Testing the largest local energy for a well with exponential walls

(a) A particle on the line has H = −d²/dx² + V with V = (1/2)e^(−2x) − 2e^(−x) − 9e^x + e^(2x) (ħ²/2m = 1). E₀ is its lowest energy. Put y = e^(−x) > 0, so that y′ = −y and V = y²/2 − 2y − 9/y + 1/y². Let φ > 0 have −φ′/φ = W, where W = −2y − 3 + 1/y. Prove or refute the claim E₀ ≤ sup Hφ/φ.
(b) As in (a), with V = (1/2)e^(−2x) − 4e^(−x) − 9e^x + e^(2x) (which becomes y²/2 − 4y − 9/y + 1/y²).

Bounds are rounded outwards (lower ones down, upper ones up). Gaps and percentages come from the rounded numbers as printed.

(a) The local energy is U = Hφ/φ = V + W′ − W². Here
  W′ = 2y + 1/y and W² = 4y² + 12y + 5 − 6/y + 1/y²
  U = −7y²/2 − 12y − 5 − 2/y
  y(−383/25 − U) = 7y³/2 + 12y² − 258y/25 + 2 = (y − 2/5)²(7y/2 + 2/5) + (72/5)(y − 11/30)² ≥ 0
so sup U ≤ −383/25 = −15.32. As W runs from −∞ to ∞, φ decays and its energy is an average of U, and the claim is true.

The other half of Barta's inequality, E₀ ≥ inf U, holds for any other W too, and needs no decay. With W = b + a/y, U = y²/2 − 2y − b² + (−2ab + a − 9)/y + (1 − a²)/y², and inf U is largest near a = 0.961 and b = −3.78. For W = 24/(25y) − 94/25,
  W′ = 24/(25y) and W² = 8836/625 − 4512/(625y) + 576/(625y²)
  U = y²/2 − 2y − 8836/625 − 513/(625y) + 49/(625y²)
  y²(U + 667/40) = y⁴/2 − 2y³ + 12687y²/5000 − 513y/625 + 49/625 = (1/2)(y² − 2y + 3/8)² + (203/1250)(y − 177/812)² + 241/649600 ≥ 0
so E₀ ≥ −667/40 > −16.68.

Upper bound. Take ψ = χ = y⁵ e^(−18y), so that ψ′/χ = 18y − 5. Averaging over the normalized χ², ⟨yⁿ⁺¹⟩/⟨yⁿ⟩ = (n + 10)/36, so ⟨1/y²⟩ = 18, ⟨1/y⟩ = 4, ⟨y⟩ = 5/18 and ⟨y²⟩ = 55/648. Then
  kinetic = ⟨324y² − 180y + 25⟩ = 55/2 − 50 + 25 = 5/2
  potential = ⟨y²/2 − 2y − 9/y + 1/y²⟩ = 55/1296 − 5/9 − 36 + 18 = −23993/1296
and E₀ ≤ 5/2 − 23993/1296 = −20753/1296 < −16.01.

So −16.68 ≤ E₀ ≤ −16.01, a gap of 16% of the zero-point energy (4.14). Numerically (uncertified) E₀ ≈ −16.529. On the same scale the lower bound misses it by 3.6%, and the upper bounds −15.32 and −16.01 by 29% and 13%.

(b) Here
  W′ = 2y + 1/y and W² = 4y² + 12y + 5 − 6/y + 1/y²
  U = −7y²/2 − 14y − 5 − 2/y
  y(−16 − U) = 7y³/2 + 14y² − 11y + 2 = (y − 1/3)²(7y/2 + 311/24) + (27/8)(y − 11/27)² ≥ 0
so sup U ≤ −16. As W runs from −∞ to ∞, φ decays and its energy is an average of U, and the claim is true.

With W = b + a/y, U = y²/2 − 4y − b² + (−2ab + a − 9)/y + (1 − a²)/y², and inf U is largest near a = 0.799 and b = −3.00. For W = 4/(5y) − 3,
  W′ = 4/(5y) and W² = 9 − 24/(5y) + 16/(25y²)
  U = y²/2 − 4y − 9 − 17/(5y) + 9/(25y²)
  y²(U + 18) = y⁴/2 − 4y³ + 9y² − 17y/5 + 9/25 = (1/2)(y² − 4y + 5/6)² + (1/6)(y − 1/5)² + 11/1800 ≥ 0
so E₀ ≥ −18.

Upper bound. Take ψ = χ = y⁵ e^(−15y), so that ψ′/χ = 15y − 5. Averaging over the normalized χ², ⟨yⁿ⁺¹⟩/⟨yⁿ⟩ = (n + 10)/30, so ⟨1/y²⟩ = 25/2, ⟨1/y⟩ = 10/3, ⟨y⟩ = 1/3 and ⟨y²⟩ = 11/90. Then
  kinetic = ⟨225y² − 150y + 25⟩ = 55/2 − 50 + 25 = 5/2
  potential = ⟨y²/2 − 4y − 9/y + 1/y²⟩ = 11/180 − 4/3 − 30 + 25/2 = −3379/180
and E₀ ≤ 5/2 − 3379/180 = −2929/180 < −16.27.

So −18.00 ≤ E₀ ≤ −16.27, a gap of 43% of the zero-point energy (4.00). Numerically (uncertified) E₀ ≈ −17.124. On the same scale the lower bound misses it by 22%, and the upper bounds −16.00 and −16.27 by 28% and 21%.